Flux 0 or π in the spinless t–V model on a chain with four-rings and five sites per cell

Spinless fermions move on an infinite one-dimensional lattice with sites A, B, C, D and E in each cell. Each cell's bonds, with the far end's cell offset in brackets, are of four types:
  α: A–B, B–E(1)
  β: A–C, E–C(1)
  γ: C–D
  δ: C–E, A–C(1)
Coordination numbers are 3 for A and E, 2 for B, 5 for C, and 1 for D.

  H = Σ_bonds [−t T_ij + V n_i n_j],

with T_ij = c†_i c_j + h.c. and n_i = c†_i c_i. Here t = 1 and V = 1. In a second model t has the opposite sign on A–C(1), in every cell. Which has the lower ground-state energy per site e, at n = 1/10, 1/5, 2/5, 3/5 and 4/5 fermions per site?

Bounds are rounded outwards (lower ones down, upper ones up), and a tiny safety margin can shift even round values. Gaps come from the printed numbers.

Only the product of signs around a ring matters. The mean diagonal element of the k-th power of the matrix −t_ij sums closed walks of k steps. For k = 2 to 6 it is 2.8, 0, 19.6, 0 and 170.8 in the first model, and 2.8, 0, 13.2, 0 and 70 in the second, so rings of four sites tell them apart.

Lower bounds come from Anderson's argument. In a symmetry-averaged state equivalent terms have equal means, so one cell of H − μ Σ n_i has the same mean as any cluster operator h with the same total coefficient for each type of term. That mean is at least the lowest level of h over all particle numbers. The equivalent sites are A ~ E. In the second model the symmetries may change signs of c, so within a type a hopping on a reversed bond counts with a minus sign. The coefficients are optimized on the sites A0 B0 E0 C1 D1 E1, and then on A0 B0 C0 E0 A1 B1 C1 D1 E1 A2 C2 D2 E2, in 2 s a point. Sites are named by position, so B1 is site B of cell 1. Upper bounds are from matrix-product states of bond dimension up to 56. The gap between the two is given relative to the energy that the upper bound gains over uncorrelated sites, filled at random.

For the first model at n = 2/5, with sites numbered from 1 as listed, the coefficients on six sites, at μ = 0.73, round to
  h = −2(T_12 + T_26)/2 − 2 T_34 − T_45 − 2(T_14 + T_46)/2 + 2(n_1 n_2 + n_2 n_6)/2 + 2 n_3 n_4 + n_4 n_5 + 2(n_1 n_4 + n_4 n_6)/2 − 1.81(n_1 + n_6)/2 + 0.35 n_3 − 0.73 n_2 − 0.73 n_4 − 0.73 n_5.
With 0, 1, 2, … fermions the lowest levels are about 0.00, −3.36, −4.835, −4.838, −4.841, −2.64, 3.35. The proved minimum gives e ≥ [−4.8412 + 0.73 × 2]/5 ≥ −0.6763. A separate certificate, not shown, has less rounded coefficients, and its own minimum over all particle numbers gives −0.6753.

For the second, the coefficients on six sites, at μ = 0.55, round to
  h = −0.98 T_12 − 1.02 T_26 − 2 T_34 − T_45 + T_14 − T_46 + 1.06 n_1 n_2 + 0.94 n_2 n_6 + 2 n_3 n_4 + n_4 n_5 + n_1 n_4 + n_4 n_6 − 0.55 n_1 − 0.06 n_3 − 0.49 n_6 − 0.55 n_2 − 0.55 n_4 − 0.55 n_5.
The levels are about 0.00, −3.06, −4.716, −4.718, −4.32, −1.79, 4.25. The proved minimum gives e ≥ [−4.7185 + 0.55 × 2]/5 = −0.7237. A separate certificate with less rounded coefficients gives −0.7235.

The table's other lower bounds, including all those on 13 sites, come from separate certificates that are not shown. Unless stated otherwise, what follows uses the better lower bound in each row.
n | model | lower bound, 6 sites | lower bound, 13 sites | upper bound | uncorrelated sites | gap
1/10 | first | −0.3290 | −0.3070 | −0.2967 | 0.0140 | 3.3%
1/10 | second | −0.3001 | −0.2394 | −0.2345 | 0.0140 | 2.0%
1/5 | first | −0.5766 | −0.4610 | −0.4471 | 0.0560 | 2.8%
1/5 | second | −0.5537 | −0.4418 | −0.4339 | 0.0560 | 1.6%
2/5 | first | −0.6753 | −0.5488 | −0.5396 | 0.2240 | 1.2%
2/5 | second | −0.7235 | −0.5761 | −0.5664 | 0.2240 | 1.2%
3/5 | first | −0.5282 | −0.3919 | −0.3828 | 0.5040 | 1.0%
3/5 | second | −0.5646 | −0.4438 | −0.4381 | 0.5040 | 0.61%
4/5 | first | 0.0435 | 0.1607 | 0.1653 | 0.8960 | 0.63%
4/5 | second | 0.0457 | 0.1523 | 0.1532 | 0.8960 | 0.12%

The second energy minus the first lies, at
  n = 1/10: between −0.2394 + 0.2967 = 0.0573 and −0.2345 + 0.3070 = 0.0725, so the first model is lower.
  n = 1/5: between −0.4418 + 0.4471 = 0.0053 and −0.4339 + 0.4610 = 0.0271, so the first model is lower.
  n = 2/5: between −0.5761 + 0.5396 = −0.0365 and −0.5664 + 0.5488 = −0.0176, so the second model is lower.
  n = 3/5: between −0.4438 + 0.3828 = −0.061 and −0.4381 + 0.3919 = −0.0462, so the second model is lower.
  n = 4/5: between 0.1523 − 0.1653 = −0.013 and 0.1532 − 0.1607 = −0.0075, so the second model is lower.
The 6-site bounds decide none of these. By continuity the two energies cross between n = 1/5 and 2/5.